Free energy of a three-state model with exclusions on the square lattice

Each site of the infinite square lattice is in one of the states a, b, c. Nearest neighbours may not form the pairs ac or bb, in either order. The states have activities (1, 2, 3). Bound κ = lim Z^(1/N), where Z sums these weights on a rectangle of N sites with free boundaries. The free energy per site is −kT ln κ.

Bounds are rounded outwards (lower ones down, upper ones up), and the gaps between them come from the printed numbers.

Let λₙ and μₙ be the growth factors of Z per row on an open strip and on a cylinder, with rows of n sites. Building Z column by column instead uses a matrix S that is symmetric, because the weights are mirror symmetric. Rayleigh's principle for S, with half of a strip as trial vector, gives κ^(n−m) ≥ λₙ/λₘ for odd m < n, and tr Sⁿ gives κⁿ ≤ μₙ for even n (Calkin–Wilf).

Each growth factor is the top eigenvalue of a transfer matrix T. Rows equivalent under spatial symmetry form one class. Entry (i, j) sums the weights of all rows of class j that can follow one of class i. Rows that are forbidden, or that nothing can follow, are left out.

Strip of 1, on a, b, c: T = [1 2 0; 1 0 3; 0 2 3] has the characteristic factor x³ − 4x² − 5x + 12, so λ₁ ≈ 4.5188.
Strip of 2, on aa, ab, bc, cc: T = [1 4 0 0; 1 2 6 0; 0 2 6 9; 0 0 12 9] has the characteristic factor x³ − 18x² − 23x + 312, so λ₂ ≈ 18.326. Closing it changes nothing, so μ₂ = λ₂.
Strip of 3, on aaa, aab, aba, abc, bab, bcb, bcc, cbc, ccc: T = [1 4 2 0 4 0 0 0 0; 1 2 2 6 0 0 0 0 0; 1 4 0 0 4 12 0 0 0; 0 2 0 0 4 12 18 0 0; 1 0 2 12 0 0 0 18 0; 0 0 2 12 0 0 0 18 27; 0 0 0 6 0 0 18 18 27; 0 0 0 0 4 12 36 0 27; 0 0 0 0 0 12 36 18 27] maps (4, 6, 25, 65, 55, 135, 170, 185, 226) to (298, 456, 1868, 4912, 4164, 10262, 12882, 14062, 17172), so 298/4 ≤ λ₃ ≤ 10262/135. Numerically, λ₃ ≈ 75.918.
Cylinder of 3, on aaa, aab, bcc, ccc: T = [1 6 0 0; 1 4 0 0; 0 0 36 27; 0 0 54 27] has the characteristic factor x² − 63x − 486, so μ₃ = (63 + 9√73)/2 ≈ 69.948.
Strip of 4, on aaaa, aaab, aaba, aabc, abab, abcb, abcc, baab, babc, bcbc, bccb, bccc, cbcc, cccc: T = [1 4 4 0 8 0 0 4 0 0 0 0 0 0; 1 2 4 6 4 0 0 0 12 0 0 0 0 0; 1 4 2 0 4 12 0 4 0 0 0 0 0 0; 0 2 0 0 4 12 18 4 0 0 0 0 0 0; 1 2 2 6 4 12 0 0 12 36 0 0 0 0; 0 0 2 6 4 12 0 0 12 36 0 54 0 0; 0 0 0 6 0 0 0 0 12 36 36 54 0 0; 1 0 4 12 0 0 0 0 0 0 0 0 0 0; 0 2 0 0 4 12 18 0 12 36 0 0 54 0; 0 0 0 0 4 12 18 0 12 36 0 54 54 81; 0 0 0 0 0 0 36 0 0 0 0 0 108 81; 0 0 0 0 0 12 18 0 0 36 0 54 108 81; 0 0 0 0 0 0 0 0 12 36 36 108 54 81; 0 0 0 0 0 0 0 0 0 72 36 108 108 81], so λ₄ ≈ 314.95.
Cylinder of 4, on aaaa, aaab, abab, abcb, bcbc, bccc, cccc: T = [1 8 8 0 0 0 0; 1 6 4 12 0 0 0; 1 4 4 24 36 0 0; 0 2 4 24 36 54 0; 0 0 4 24 36 108 81; 0 0 0 12 36 162 81; 0 0 0 0 72 216 81], so μ₄ ≈ 298.48.

Each eigenvalue lies between a Rayleigh quotient and the largest ratio (Tv)ᵢ/vᵢ of a positive vector (Collatz–Wielandt), and what follows uses those enclosures unrounded, or the exact values. The table takes the best m, and gives the least gap so far in ln κ over the estimated entropy, Δ ≈ 0.407 per site.
n | m | κ ≥ | κ ≤ | gap/Δ | time
2 | 1 | 4.0554 | 4.2809 | 13% | <0.01 s
3 | 1 | 4.0988 | – | 11% | <0.01 s
4 | 3 | 4.1486 | 4.1566 | 0.47% | <0.01 s
5 | 3 | 4.1489 | – | 0.46% | <0.01 s
6 | 5 | 4.14935 | 4.15000 | 0.038% | 0.01 s
7 | 5 | 4.14936 | – | 0.038% | <0.01 s
8 | 7 | 4.149367 | 4.149436 | 0.0041% | 0.09 s
9 | 7 | 4.149367 | – | 0.0041% | 0.07 s
10 | 9 | 4.1493673 | 4.1493757 | 0.00050% | 1 s
11 | 9 | 4.1493673 | – | 0.00050% | 0.7 s
12 | 11 | 4.1493673 | 4.1493685 | 7.1×10⁻⁵% | 11 s

Parity matters here: μ₃^(1/3) = 4.120 is below κ.

Altogether 1.42295586 ≤ ln κ ≤ 1.42295616. With all weights raised to the powers 1 ∓ 0.002, μ₁₂ gives κ ≤ 4.1409487 and κ ≤ 4.1578057. As ln κ is convex in that power, chords to κ ≥ 4.1493673 bound its slope, the mean log weight per site: 1.01547 ≤ ⟨ln w⟩ ≤ 1.01580. So the entropy has 0.40715 ≤ ln κ − ⟨ln w⟩ ≤ 0.40749.